Contact forces on a line: energy bounds for AABB and AAABB with masses 4 : 1

Particles on a continuous line, at zero total momentum, have H = Σpᵢ²/2mᵢ − Σgᵢⱼ δ(xᵢ − xⱼ), with ħ = 1, masses m_A = 4 and m_B = 1, and couplings g_AA = 2, g_AB = 1 and g_BB = 1. Like particles are bosons. Bound the bottom E of the spectrum of AABB and AAABB, and test its stability.

Bounds given as decimals are rounded outwards (lower ones down, upper ones up), and decimal values of ε down. Percentages come from the printed numbers.

Pairs. If the kinetic energy is shared out as Σaᵢⱼpᵢⱼ², with pᵢⱼ conjugate to xᵢ − xⱼ, each attractive pair contributes at least −g²/4a. With μ the reduced mass, the naive a = 1/[2μ(N − 1)], for N particles, drops the pairs' overall motion, and Hall and Post's a = (mᵢ + mⱼ)/(2μΣm) does not. Their optimized version also mixes spectators' momenta into each pᵢⱼ (particles are numbered alphabetically). Percentages are gaps to the best upper bound, relative to its size.
For AABB, the attractive pairs AA, AB and BB get a = (1/12, 5/24, 1/3) and E ≥ −12 + 4 × (−6/5) − 3/4 = −351/20 (121%), or a = (1/5, 5/16, 1/5) and E ≥ −5 + 4 × (−4/5) − 5/4 = −189/20 (19%). With p₁₂ = (p₁ − p₂)/2, p₁₃ = (p₁ − p₃)/2 + (2/5)p₂ + (3/10)p₄ and p₃₄ = (p₃ − p₄)/2, the shares can be a = (0.23966, 0.25826, 0.33884), rounded down, and E ≥ −8.783 (10%).
For AAABB, the attractive pairs AA, AB and BB get a = (1/16, 5/32, 1/4) and E ≥ 3 × (−16) + 6 × (−8/5) − 1 = −293/5 (145%), or a = (1/7, 25/112, 1/7) and E ≥ 3 × (−7) + 6 × (−28/25) − 7/4 ≥ −29.47 (23%). With p₁₂ = (p₁ − p₂)/2, p₁₄ = (p₁ − p₄)/2 + (2/5)(p₂ + p₃) + (1/3)p₅ and p₄₅ = (p₄ − p₅)/2, the shares can be a = (0.1618, 0.1821, 0.2412), rounded down, and E ≥ −27.82 (16%).

Orderings. Cut space into the orderings of the particles, and split each contact's g into shares y and y′ for the two orderings that meet there. In one ordering, give the particles numbers u that step up by y from left to right. Completing the squares |∂ᵢΨ + 2mᵢuᵢΨ|², with Σmu shifted to 0, absorbs those shares and leaves the energy ε = −2[Σmu² − (Σmu)²/Σm], so E ≥ min ε. One choice is y = g/2. Another is Barta's, 2mᵢuᵢ = −∂ᵢ ln ψ for ψ = exp(−Σκᵢⱼ|xᵢ − xⱼ|) with κ = μg, and then ε is ψ's local energy. Mirror images are counted together.
For AABB, κ = 4 (AA), 4/5 (AB) and 1/2 (BB).
ordering | ε for y = g/2 | 2mu from ψ | its ε
AABB | −37/4 | −28/5, 12/5, 11/10, 21/10 | −149/20
ABAB | −29/5 | −28/5, −1/2, 4, 21/10 | −33/4
ABBA | −37/4 | −28/5, −1/2, 1/2, 28/5 | −8.090
BAAB | −8 | −21/10, −4, 4, 21/10 | −8.410
Halving is limited by AABB, where u = (0, 1, 3/2, 2) and E ≥ −2[41/4 − (15/2)²/10] = −37/4 (16%). Barta's choice is limited by BAAB, and gives E ≥ −8.410 (5.7%).
For AAABB, κ = 4 (AA), 4/5 (AB) and 1/2 (BB).
ordering | ε for y = g/2 | 2mu from ψ | its ε
AAABB | −107/4 | −48/5, −8/5, 32/5, 19/10, 29/10 | −22.97
AABAB | −143/7 | −48/5, −8/5, 3/10, 8, 29/10 | −24.09
AABBA | −107/4 | −48/5, −8/5, 3/10, 13/10, 48/5 | −97/4
ABAAB | −146/7 | −48/5, −13/10, 0, 8, 29/10 | −24.57
ABABA | −17 | −48/5, −13/10, 0, 13/10, 48/5 | −24.73
BAAAB | −25 | −29/10, −8, 0, 8, 29/10 | −24.41
Halving is limited by AAABB, where u = (0, 1, 2, 5/2, 3) and E ≥ −2[141/4 − (35/2)²/14] = −107/4 (12%). Barta's choice is limited by ABABA, and gives E ≥ −24.73 (3.5%).

Best shares. Maximizing min ε, with y + y′ ≥ g at each contact, is a convex problem, whose solution is rounded here. The last column compares its multipliers with the orderings' probabilities in the best one-term trial state shown below, each rounded so that they add up to 1. For AABB:
ordering | y | ε | probability
AABB | 1, 0.327, 0.5 | −7.962 | 0.400 / 0.419
ABAB | 0.505, 0.673, 0.556 | −7.962 | 0.232 / 0.231
ABBA | 0.444, 0.5, 0.444 | −7.957 | 0.044 / 0.043
BAAB | 0.495, 1, 0.495 | −7.961 | 0.324 / 0.307
So E ≥ −7.962, and with six decimals in y, E ≥ −7.9610 (0.078%, 0.06 s).
For AAABB:
ordering | y | ε | probability
AAABB | 1, 1, 0.243, 0.5 | −23.90 | 0.329 / 0.352
AABAB | 1, 0.423, 0.757, 0.484 | −23.91 | 0.157 / 0.155
AABBA | 1, 0.363, 0.5, 0.516 | −23.90 | 0.048 / 0.047
ABAAB | 0.595, 0.577, 1, 0.457 | −23.90 | 0.164 / 0.159
ABABA | 0.543, 0.637, 0.637, 0.543 | −23.91 | 0.025 / 0.024
BAAAB | 0.405, 1, 1, 0.405 | −23.90 | 0.277 / 0.263
So E ≥ −23.91, and with six decimals in y, E ≥ −23.8968 (0.028%, 0.03 s).

Upper bounds. The state exp(−Σ c × gap between neighbours) is continuous if each rate c depends only on the two groups that the gap separates, and an ordering then has weight Π1/c, as does its mirror image.
For AABB, ψ has c = 28/5 (A|ABB), 21/10 (B|AAB), 16/5 (AA|BB) and 61/10 (AB|AB), and the weighted mean of its unrounded ε gives E ≤ −7.946. Rates (5.6, 2.1, 3.3, 6) give −7.9517, and a sum of six such terms gives −7.9548 (0.8 s).
For AAABB, ψ has c = 48/5 (A|AABB), 29/10 (B|AAAB), 56/5 (AA|ABB), 109/10 (AB|AAB) and 24/5 (BB|AAA), and the weighted mean of its unrounded ε gives E ≤ −23.87. A sum of six such terms gives −23.8900 (1.4 s).

Result. The same method bounds the fragments, whose energies are the break-up thresholds. For AABB, −7.9610 ≤ E ≤ −7.9548. The thresholds obey E(AAB) ≥ −5.4866, E(BB) + E(AA) ≥ −4.2500, E(ABB) ≥ −1.4035 and E(AB) + E(AB) ≥ −0.8000, so AABB is stable by at least 2.4. For AAABB, −23.8968 ≤ E ≤ −23.8900. The thresholds obey E(AAAB) ≥ −19.2594, E(AAA) + E(BB) ≥ −16.2500, E(AABB) ≥ −7.9610 and E(AAB) + E(AB) ≥ −5.8866, and the rest are no lower than the last, so AAABB is stable by at least 4.6.